Two bosons and an impurity in a one-dimensional trap

Two identical bosons A of mass 2 and an atom B of mass 1 move on a continuous line, each in a harmonic trap with ħ = ω = 1. Pairs repel by gδ(x − x′), with g(AA) = 0 and g(AB) = 5. E is the second level of even parity of the internal motion, without the centre of mass's ½.

Bounds are rounded outwards (lower ones down, upper ones up). Gaps come from the printed numbers.

In mass-scaled coordinates this is a plane oscillator, where a pair of reduced mass μ makes a δ line of strength γ = g√μ: 5√(2/3) = 4.0825 for AB. Each ordering fills a wedge of angle φ, with cos²φ = 1 × (2/3)/2² = 1/6 (65.91°) for AAB and cos²φ = (2/3) × (2/3)/1² = 4/9 (48.19°) for ABA. Free levels are 1, 3, 3, 5, 5, 5, 7, 7, …, and hard cores on all three pairs give 1 + 180°/48.19° in ABA, so 3 ≤ E ≤ 4.736.

In the free states with (2, 0) and (0, 2) quanta along and across AA, √π V = 2 × 4.0825 × [[3/8, 5/24], [5/24, 17/24]] ≈ [[3.062, 1.701], [1.701, 5.784]], with eigenvalues 2.245 and 6.601, so first order estimates 3 + 2.245/√π = 4.267.

Weinstein weakens each line by letting it act on only n Hermite modes. With G their free resolvent, each negative eigenvalue of 1/γ + G(ε) is a level lifted above ε. One mode for each line lifts this level by less than 0.01.

Rayleigh–Ritz with polynomials in each wedge's polar coordinates gives upper bounds. Gaps are relative to the shift from 3, about 1.03.
n | trial functions | lower | upper | gap | time
1 | hard cores | 3.00 | 4.74 | 169% | 40 ms
2 | 15 | 4.01 | 4.15 | 14% | 50 ms
4 | 45 | 4.0265 | 4.0295 | 0.29% | 60 ms
8 | 91 | 4.02848 | 4.02934 | 0.083% | 80 ms
16 | 191 | 4.02903 | 4.02932 | 0.028% | 0.14 s
32 | 305 | 4.029220 | 4.029318 | 0.0095% | 0.30 s
So 4.029220 ≤ E ≤ 4.029318.

The same methods enclose the other low levels of this symmetry.
level | free | bounds (lower at n = 8) | all cores hard
lowest | 1 | [2.17681, 2.17750] | 1 + 180°/65.91° ≈ 3.731 in AAB
third | 3 | [4.18186, 4.18285] | 3 + 180°/65.91° ≈ 5.731 in AAB
fourth | 5 | [5.023770, 5.023771] | 1 + 360°/65.91° ≈ 6.462 in AAB
fifth | 5 | [5.9346, 5.9361] | 3 + 180°/48.19° ≈ 6.735 in ABA
sixth | 5 | [6.1458, 6.1480] | 5 + 180°/65.91° ≈ 7.731 in AAB

Scaling all couplings:
g(AB) | lower at n = 16 | upper
0.5 | 3.1349182 | 3.1349203
2.5 | 3.664442 | 3.664526
10 | 4.23094 | 4.23161
50 | 4.34066 | 4.34152